A lower bound from overlapping impurity models for a C₁₂H₁₂ hydrocarbon with one pentagon in the Hubbard model

The molecule is C₁₂H₁₂, with the SMILES C=CC(=C)C=CC1=CC(=C)C=C1. Its 12 carbons, numbered in that order, have one π orbital each, and the 12 bonds are 1–2–3–4, 5–6–7–8–9–10, 11–12, 3–5, 7–12 and 9–11. The Hamiltonian is H = −t Σ hᵢⱼ + U Σ nᵢ↑nᵢ↓, where hᵢⱼ = Σσ (c†ᵢσ cⱼσ + h.c.) hops along a bond. Here t = 1 and U = 1.5, so energies are in units of t.

We bound E₀, the lowest energy of this finite lattice model with 12 π electrons, by writing H as small impurity models plus free electrons.

Bounds are rounded outwards (lower ones down, upper ones up). Gaps and their percentages come from the printed numbers.

The Hückel levels are −2.245, −1.921, −1.343, −0.858, −0.684, −0.373, 0.217, 0.560, 0.956, 1.756, 1.859 and 2.075, so 12 free electrons close a shell below a gap of 0.590. The best determinant found, which breaks spin symmetry with |n↑ − n↓| up to 0.15, gives −10.315 and a Lanczos vector of spin 0 over 853,776 determinants gives E₀ ≤ −10.887. The difference, 0.572, serves as the correlation energy.

Let P be the spin-summed density matrix of free electrons at a temperature τ. For τ = 0.3, the best of seven tried for single atoms, the chemical potential is −0.05 and the occupations, each rounded from its full value, are over 1.99 (×2), 1.97, 1.87, 1.78, 1.49, 0.58, 0.23, 0.07 and under 0.01 (×3). In P, atom i is tied to just one other orbital, its bath fᵢ ∝ Σ Pᵢⱼcⱼ over j ≠ i. Since 1.5n↑n↓ = 0.75(n − 1)² + 0.75(n − 1), we take from H, for each atom, the two-orbital piece 0.75(nᵢ − 1)² − vΣσ(c†ᵢσfᵢσ + h.c.) + a(nᵢ − 1) + b(Σσ f†ᵢσfᵢσ − 1), with fᵢ normalized. What remains has no interaction, and the lowest energies of all the parts add up to a lower bound, although the fᵢ overlap. A piece's lowest energy is taken over all electron numbers. Below, fᵢ is row i of 100P, rounded and without its smallest entries; v, a and b are tuned; and the slack is the piece's mean in the trial state less its bound.

atom | fᵢ ∝ | v | a | b | energy ≥ | slack
1 | 81c₂ − 23c₄ − 14c₅ + 4c₇ | 0.32 | 0.21 | 0.23 | −0.3669 | 0.023
2 | 81c₁ + 45c₃ − 10c₆ + 3c₈ | 0.56 | −0.1 | −0.08 | −0.8062 | 0.022
3 | 68c₄ + 49c₅ + 45c₂ − 9c₇ + 3c₁₁ | 0.52 | 0.11 | 0.1 | −0.7306 | 0.042
4 | 68c₃ − 23c₁ − 19c₆ + 6c₈ + 5c₁₂ − 3c₁₀ | 0.18 | 0.17 | 0.1 | −0.1456 | 0.067
5 | 69c₆ + 49c₃ − 15c₈ − 14c₁ − 12c₁₂ + 6c₁₀ + 3c₉ + 3c₁₁ | 0.32 | 0.16 | 0.18 | −0.3669 | 0.057
6 | 69c₅ + 50c₇ − 19c₄ − 12c₁₁ − 10c₂ − 8c₉ + 4c₁₀ + 3c₈ + 3c₁₂ | 0.34 | 0.15 | 0.11 | −0.4020 | 0.050
7 | 57c₈ + 50c₆ + 50c₁₂ − 15c₁₀ − 9c₃ − 8c₉ − 8c₁₁ + 4c₁ | 0.44 | 0.19 | 0.27 | −0.5831 | 0.056
8 | 57c₇ + 51c₉ − 16c₁₁ − 15c₅ − 12c₁₂ + 6c₄ + 6c₁₀ + 3c₂ + 3c₆ | 0.28 | 0.17 | 0.22 | −0.3083 | 0.081
9 | 65c₁₀ + 51c₈ + 47c₁₁ − 8c₆ − 8c₇ − 8c₁₂ + 3c₅ | 0.65 | 0.63 | 0.6 | −0.9831 | 0.030
10 | 65c₉ − 19c₁₂ − 15c₇ + 6c₅ + 6c₈ + 6c₁₁ + 4c₆ − 3c₄ | 0.23 | 0.09 | −0.18 | −0.2329 | 0.057
11 | 70c₁₂ + 47c₉ − 16c₈ − 12c₆ − 8c₇ + 6c₁₀ + 3c₃ + 3c₅ | 0.43 | 0.05 | 0.16 | −0.5660 | 0.040
12 | 70c₁₁ + 50c₇ − 19c₁₀ − 12c₅ − 12c₈ − 8c₉ + 5c₄ + 3c₆ | 0.44 | 0.03 | 0.12 | −0.5835 | 0.038

The 12 pieces add up to at least −6.0751. H's one-body matrix less theirs has eigenvalues e = −1.823, −1.290, −0.778, −0.293, −0.219, −0.216, −0.214, −0.212, −0.137, 0.097, 0.512 and 0.883, and the remainder is Σ e(n − 1) over those orbitals. With 12 electrons Σ e(n − 1) is at least −5.549, so E₀ ≥ −5.549 − 6.0751 = −11.6241. The 12 pieces' slacks add up to 0.563, which is 76% of the 0.7371 between this and the upper bound. The pieces take so much hopping that the gap at the Fermi level shrinks from 0.590 to almost nothing in the remainder.

With P unrounded, τ sets how far the baths reach. A piece can also be a bond with its baths (orthogonalized to it and each other), any one-body terms and tuned shares of U. Each bound is found and verified in about 0.2 s for atoms and 1 s for bonds, and gaps are shares of the correlation energy.

τ | neighbours' share of Σ Pᵢⱼ², i ≠ j | E₀ ≥ from 12 atoms | gap | E₀ ≥ from 12 bonds | gap
0.1 | 85% | −11.804 | 160% | −11.122 | 41%
0.2 | 90% | −11.667 | 136% | −11.146 | 45%
0.3 | 93% | −11.618 | 128% | −11.145 | 45%
0.5 | 97% | −11.707 | 143% | −11.129 | 42%
0.7 | 98% | −11.858 | 170% | −11.137 | 44%
1 | 99% | −12.045 | 202% | −11.168 | 49%
2 | >99.9% | −12.248 | 238% | −11.215 | 57%

Without baths, the bounds and gaps are −14.729 (672%) for atoms, −13.229 (409%) for bonds, −12.112 (214%) for triples and −11.368 (84%) for connected sets of four. At best, −11.122 ≤ E₀ ≤ −10.887. At other U, the best of those temperatures give:

U | best determinant | E₀ ≤ | τ | E₀ ≥ from atoms | gap | τ | E₀ ≥ from bonds | gap
0.5 | −13.333 | −13.396 | 0.1 | −13.521 | 198% | 0.1 | −13.429 | 52%
1 | −11.823 | −12.076 | 0.2 | −12.490 | 164% | 0.1 | −12.188 | 44%
2 | −8.904 | −9.825 | 0.5 | −10.879 | 114% | 0.7 | −10.158 | 36%
4 | −5.217 | −6.718 | 1 | −8.471 | 117% | 1 | −7.246 | 35%
8 | −2.714 | −3.839 | 2 | −5.438 | 142% | 2 | −4.276 | 39%